The head of the 1 ← 0 band of ¹³³Cs²⁶Mg

For the ²Σ⁺ state of ¹³³Cs²⁶Mg, with electron spin ignored, let ρ = r/(4.676 Å) > 0 be the scaled bond length and z = 1 − 1/ρ. At rotational quantum number J, in cm⁻¹,

H_J = 0.03547(−d²/dρ² + J(J + 1)/ρ²) + V, V = 10150z² − 27300z³ − 800z⁴ + 26000z⁵ + 510000z⁶.

The constant B = 0.03547 belongs to the reduced mass 21.734 u. V was fitted to CCSD(T)/def2-TZVPP energies from 4.08 to 5.49 Å (rms error 0.1 cm⁻¹ about its unrounded minimum) and made to keep a single well outside that range; the rounded numbers define H_J.

Its eigenvalues are E(v, J), v = 0, 1, …. The R branch has lines R(J) = E(1, J + 1) − E(0, J). Find a J at which they stop rising and turn back, and prove it. All claims are about this model, not about experiment.

Bounds, including derived ones, are rounded outwards (lower ones down, upper ones up). Widths come from the rounded bounds, not all of which are printed.

An uncertified grid solution has rotational constants B₀ = 0.0350976 and B₁ = 0.0343322. With m = J + 1 the lines are then near 36.20 + 0.0694298m − 0.0007654m², highest at J ≈ 44.4. The centrifugal term −4Dm³, with D = 0.03547²/10150 = 1.24×10⁻⁷, moves this to 42.51, and the grid's own lines peak at J = 41. A proof needs opposite signs for

R(41) − R(40) = E(1, 42) − E(1, 41) − E(0, 41) + E(0, 40),
R(42) − R(41) = E(1, 43) − E(1, 42) − E(0, 42) + E(0, 41).

Upper bounds alone decide neither. Sharp lower bounds up to v = 1 need a rough one on v = 2. Sturm's theorem gives V ≥ 5700(z − 0.003)² − 0.2 on z < 1. This Kratzer potential has the exact levels 5700·0.997²·(1 − g/n²) − 0.2, with g = 5700/0.03547 = 160699.182 and n = v + ½ + √(g + (J + ½)²). Hence E(2, 40) ≥ 126 (n = 405.413679), E(2, 41) ≥ 128.78 (n = 405.515425), E(2, 42) ≥ 131.62 (n = 405.619625) and E(2, 43) ≥ 134.53 (n = 405.726279).

At J = 42, the 2 functions ρ^(504.4 + k) exp(−495ρ), k = 0, 1, have Ritz values θ = 81.739, 116.632, rounded up. The residuals (H − θᵢ)φᵢ of the Ritz vectors have the Gram matrix

G ≈ [4.279, −2.675; −2.675, 14.82].

The distances to 131.62 are d = 49.88, 14.99. Lehmann's lower bounds are the eigenvalues of the matrix form of Temple's formula,

θᵢδᵢⱼ − Gᵢⱼ/√(dᵢdⱼ) ≈ [81.652, 0.098; 0.098, 115.643],

namely E(0, 42) ≥ 81.652 and E(1, 42) ≥ 115.643.

The table's first two rows take their upper bounds from ρ^504.4 to ρ^505.4, times exp(−495ρ), and each later row adds one power at either end. Widths of enclosures are relative to 2B = 0.07094, the spacing of lines near the band's origin. Bounds that are not printed are kept to 8 decimals. Lehmann's times leave out optimizing the Kratzer potential and the exponents.

lower bounds | width of E(0, 42) | width of E(1, 42) | R(41) − R(40) | R(42) − R(41) | time
Kratzer | 7170% | 17500% | [−18, 18] | [−18, 18] | 200 ms
Lehmann, 2 functions | 123% | 1390% | [−1.1, 1.1] | [−1.1, 1.1] | 20 ms
Lehmann, 4 functions | 4.7% | 1300% | [−1.0, 1.0] | [−1.0, 1.0] | 20 ms
Lehmann, 6 functions | 0.69% | 13% | [−0.010, 0.011] | [−0.011, 0.009] | 30 ms
Lehmann, 8 functions | 0.0073% | 0.85% | [0.0001, 0.0013] | [−0.0018, −0.0005] | 30 ms
Lehmann, 10 functions | 8.5×10⁻⁵% | 0.057% | [0.000697, 0.000777] | [−0.001158, −0.001076] | 40 ms
Lehmann, 12 functions | 2.8×10⁻⁵% | 0.00020% | [0.00073707, 0.00073741] | [−0.00111641, −0.00111610] | 40 ms

Both signs are first decided with 8 functions. The last row gives

J | E(0, J) | E(1, J + 1) | R(J)
40 | [75.94737403, 75.94737405] | [113.64865626, 113.64865642] | [37.70128221, 37.70128239]
41 | [78.78956292, 78.78956294] | [116.49158240, 116.49158254] | [37.70201946, 37.70201962]
42 | [81.69922777, 81.69922779] | [119.40013100, 119.40013113] | [37.70090321, 37.70090336]

So the R branch of ¹³³Cs²⁶Mg turns back at J = 41, about 1.50 cm⁻¹ above the band's origin. The rigid estimate 44.4 is 3 lines too late, and the corrected one, 42.51, is 2 lines too late.

Gaps and ratios use the printed bounds unless stated. Intermediate decimals and uncertified values are each rounded from full precision, but the formula for the lines and both estimates of J use the printed constants.